Boundary terms in a cluster bound for the Kondo–Heisenberg model on the comb at n = 1

Spin-½ electrons move on an infinite one-dimensional lattice with sites A and B in each cell. Each site i also has a localized spin ½, labelled i′. Each cell's bonds, with the far end's cell offset in brackets, are of two types:
  α (backbone): A–A(1), with t = 1, J′ = 1
  β (teeth): A–B, with t = 0.5, J′ = 0.25
Coordination numbers are 3 for A, and 1 for B.

  H = Σ_bonds [−t T_ij + J′ S_i′·S_j′] + Σ_sites J_K S_i·S_i′,

with T_ij = Σ_σ (c†_iσ c_jσ + h.c.) and S_i the spin at i. Here J_K = 1. There is n = 1 electron per site, and e is the ground-state energy per site.

Take the cluster A0 B0 A1 A2, with sites numbered 1 to 4 in that order. Sites are named by position, so B1 is site B of cell 1. Which equalities between the means of equivalent operators raise its lower bound on e most, starting from equal weights?

Bounds are rounded outwards (lower ones down, upper ones up). Gaps and percentages come from the printed numbers.

Averaging a ground state over the lattice's symmetries keeps its energy and gives equivalent terms equal means. So if a cluster operator h has the same total coefficient, for each type of term, as one cell of H, then 2e = ⟨h⟩, which is at least the lowest level λ of h over all sectors of particle number and Sᶻ. Particle–hole symmetry makes a chemical potential unnecessary. A cluster's means refer to the lowest state of h, or to a mixture if there are several. The cluster has the bonds α 13 34, β 12. Equal weights give
  h = −0.5(T_12 + T_13 + T_34) + (1/3)(S_1·S_1′ + S_3·S_3′ + S_4·S_4′) + S_2·S_2′ + 0.5(S_1′·S_3′ + S_3′·S_4′) + 0.25 S_1′·S_2′,
and e ≥ −1.5896. The largest sector has 346 states. Some of the means that should agree are (uncertified)
  S_1·S_1′ −0.255, S_3·S_3′ −0.091, S_4·S_4′ −0.244;
  T_13 1.089, T_34 1.580;
  S_1′·S_3′ −0.406, S_3′·S_4′ −0.552.

Upper bounds come from trial states. Uncorrelated sites, filled at random so as to minimize just the on-site terms, have energy −0.75. A Fermi sea among frozen local spins (hardly any net spin) gives e ≤ −1.0709. Matrix-product states of bond dimension 16, 40 and 100 give e ≤ −1.3192, −1.3370 and −1.3437. A gap is the distance from a lower bound to −1.3437, relative to the energy −0.75 + 1.3437 = 0.5937 gained over the uncorrelated sites.

If operators F and G are equivalent in the lattice, a multiple of F − G may be added to h, and the best one forces ⟨F⟩ = ⟨G⟩. We write q_i = n_i − 1, Y_ij = Σ_σ (c†_iσ c_jσ + h.c.)(n_i,−σ − n_j,−σ)² and S_ij = ½ c†_i σ c_j + h.c. (σ being the Pauli matrices). For the five types of operator whose means disagree most, among simple ones on up to three orbitals, imposing just the most violated relation gives
  Y_34 − Y_13, with mean 0.603: e ≥ −1.5779;
  T_34 − T_13, with mean 0.491: e ≥ −1.5791;
  q_1² T_34 − q_4² T_13, with mean 0.224: e ≥ −1.5765;
  S_3·S_3′ − S_1·S_1′, with mean 0.164: e ≥ −1.5717;
  q_1 q_3 − q_3 q_4, with mean 0.163: e ≥ −1.5813.
Each step below makes such trials and keeps the best, reoptimizing all coefficients. An arrow is a translation, and ~ another symmetry.
step | F | G | their sites | ⟨F⟩, ⟨G⟩ before | both after | lower bound | its rise as a share of the starting gap
1 | S_3·S_3′ | S_1·S_1′ | A1 → A0 | −0.091, −0.255 | −0.154 | −1.5717 | 7.3%
2 | q_4² S_3·S_3′ | q_3² S_4·S_4′ | A2 A1 ~ A1 A2 | 0.011, −0.102 | −0.024 | −1.5458 | 11%
3 | Y_34 | Y_13 | A1 A2 → A0 A1 | 1.380, 0.651 | 0.984 | −1.5288 | 6.9%
4 | q_1² S_1′·S_3′ | q_3² S_3′·S_4′ | A0 A1 → A1 A2 | −0.170, −0.245 | −0.209 | −1.5268 | 0.8%
5 | S_1·S_1′ | S_4·S_4′ | A0 → A2 | −0.164, −0.219 | −0.166 | −1.5200 | 2.8%
6 | S_1·S_4′ | S_1′·S_4 | A0 A2 ~ A0 A2 | −0.128, −0.170 | −0.141 | −1.5191 | 0.4%
7 | S_1·S_3′ | S_3·S_4′ | A0 A1 → A1 A2 | 0.101, 0.085 | 0.094 | −1.5184 | 0.3%
8 | T_34 | T_13 | A1 A2 → A0 A1 | 1.293, 1.275 | 1.286 | −1.5179 | 0.2%
9 | S_1′·S_14 | S_4′·S_14 | A0 A2 ~ A2 A0 | 0.120, 0.091 | 0.102 | −1.5177 | 0.1%
10 | S_1·S_3 | S_3·S_4 | A0 A1 → A1 A2 | −0.181, −0.190 | −0.184 | −1.5175 | 0.1%
11 | q_3² S_3′·S_4 | q_4² S_3·S_4′ | A1 A2 ~ A2 A1 | 0.017, 0.013 | 0.015 | −1.5173 | 0.1%
12 | S_1′·S_3 | S_3′·S_4 | A0 A1 → A1 A2 | 0.093, 0.088 | 0.092 | −1.5172 | 0.04%
13 | q_4² | q_3² | A2 → A1 | 0.462, 0.438 | 0.441 | −1.5169 | 0.1%
14 | q_4² S_3′·S_4′ | q_3² S_1′·S_3′ | A2 A1 → A1 A0 | −0.212, −0.221 | −0.216 | −1.5168 | 0.04%
15 | S_1′·S_3′ | S_3′·S_4′ | A0 A1 → A1 A2 | −0.458, −0.473 | −0.466 | −1.5166 | 0.1%

At step 2 the largest mismatch, 0.408 between Y_34 and Y_13, would have gained 0.0055, against 0.0259 for the one kept. Steps 2, 3, 4, 6, 7, 9, 10, 11, 12, 13 and 14 bring in operators that h did not contain. Rounded to three decimals, the final certificate adds to h
  0.536(S_3·S_3′ − S_1·S_1′) + 0.101(q_4² S_3·S_3′ − q_3² S_4·S_4′) − 0.009(Y_34 − Y_13) + 0.12(q_1² S_1′·S_3′ − q_3² S_3′·S_4′) + 0.499(S_1·S_1′ − S_4·S_4′) + 0.032(S_1·S_4′ − S_1′·S_4) + 0.249(S_1·S_3′ − S_3·S_4′) + 0.115(T_34 − T_13) + 0.104(S_1′·S_14 − S_4′·S_14) + 0.075(S_1·S_3 − S_3·S_4) + 0.357(q_3² S_3′·S_4 − q_4² S_3·S_4′) + 0.283(S_1′·S_3 − S_3′·S_4) + 0.09(q_4² − q_3²) + 0.116(q_4² S_3′·S_4′ − q_3² S_1′·S_3′) + 0.058(S_1′·S_3′ − S_3′·S_4′).
With 0, 1, 2, … electrons the lowest levels are about −0.63, −1.72, −2.50, −3.032, −3.033, −3.032, −2.50, −1.72, −0.63. The proved minimum gives e ≥ −3.0334/2 = −1.5167. A separate certificate, not shown, has less rounded coefficients, and its own minimum over all particle numbers gives −1.5166.

Optimizing the weights of H's terms imposes 4 relations and gives −1.5226. Whole families (on any orbitals, primed or not), with P_ij = c†_i↑ c†_i↓ c_j↓ c_j↑ + h.c. and X_ij = Σ_σ (c†_iσ c_jσ + h.c.)(n_i,−σ − ½), add to that:
family | more relations | lower bound | share of that gap closed
+ q_k² S_i·S_j | 17 | −1.5170 | 3.1%
+ S_i·S_j | 5 | −1.5194 | 1.8%
+ q_i² | 2 | −1.5201 | 1.4%
+ q_k² T_ij | 1 | −1.5204 | 1.2%
+ X_ij | 1 | −1.5207 | 1.1%
+ q_i² q_j² | 1 | −1.5209 | 1.0%
+ Y_ij | 1 | −1.5209 | 1.0%
+ S_k·S_ij | 1 | −1.5222 | 0.2%
+ the families on up to two orbitals together | 12 | −1.5178 | 2.7%
+ the families on up to three orbitals together | 31 | −1.5161 | 3.6%
The single families' largest mismatches at the optimized weights are q_4² S_3′·S_4′ −0.158 against q_3² S_3′·S_4′ −0.219; S_1·S_4′ −0.122 against S_1′·S_4 −0.193; q_3² 0.446 against q_4² 0.311; q_1² T_34 0.511 against q_4² T_13 0.308; X_41 0.157 against X_14 0.078; q_1² q_3² 0.262 against q_3² q_4² 0.223; Y_34 1.035 against Y_13 1.001; S_1′·S_14 0.152 against S_4′·S_14 0.111.
The families q_i q_j and P_ij, with two relations in all, gain next to nothing alone and have no row. The last row took 0.5 s from a warm start, and the 15 chosen relations reach 99.3% of its gain over their starting point.

The gap 0.1724 of the best bound splits among the terms of H by the difference of their uncertified means:
term | coefficient per site | mean in the bound | in the best trial state | part of the gap
S_i·S_i′ on A | 0.5 | −0.1594 | −0.1666 | −0.0036
S_i·S_i′ on B | 0.5 | −0.4819 | −0.6721 | −0.0951
T_ij on α bonds | −0.5 | 1.2880 | 1.1250 | 0.0815
S_i′·S_j′ on α bonds | 0.5 | −0.4656 | −0.4024 | 0.0316
T_ij on β bonds | −0.25 | 1.1222 | 0.5897 | 0.1331
S_i′·S_j′ on β bonds | 0.125 | −0.3047 | −0.1065 | 0.0248
These approximate parts add up to 0.1723.

Result: −1.5161 ≤ e ≤ −1.3437, a gap of 29%. The lower bound comes from adding the families on up to three orbitals together, by a separate certificate that is not shown. The best mean-field energy found, −1.0709, is too high by 0.2728 to 0.4452.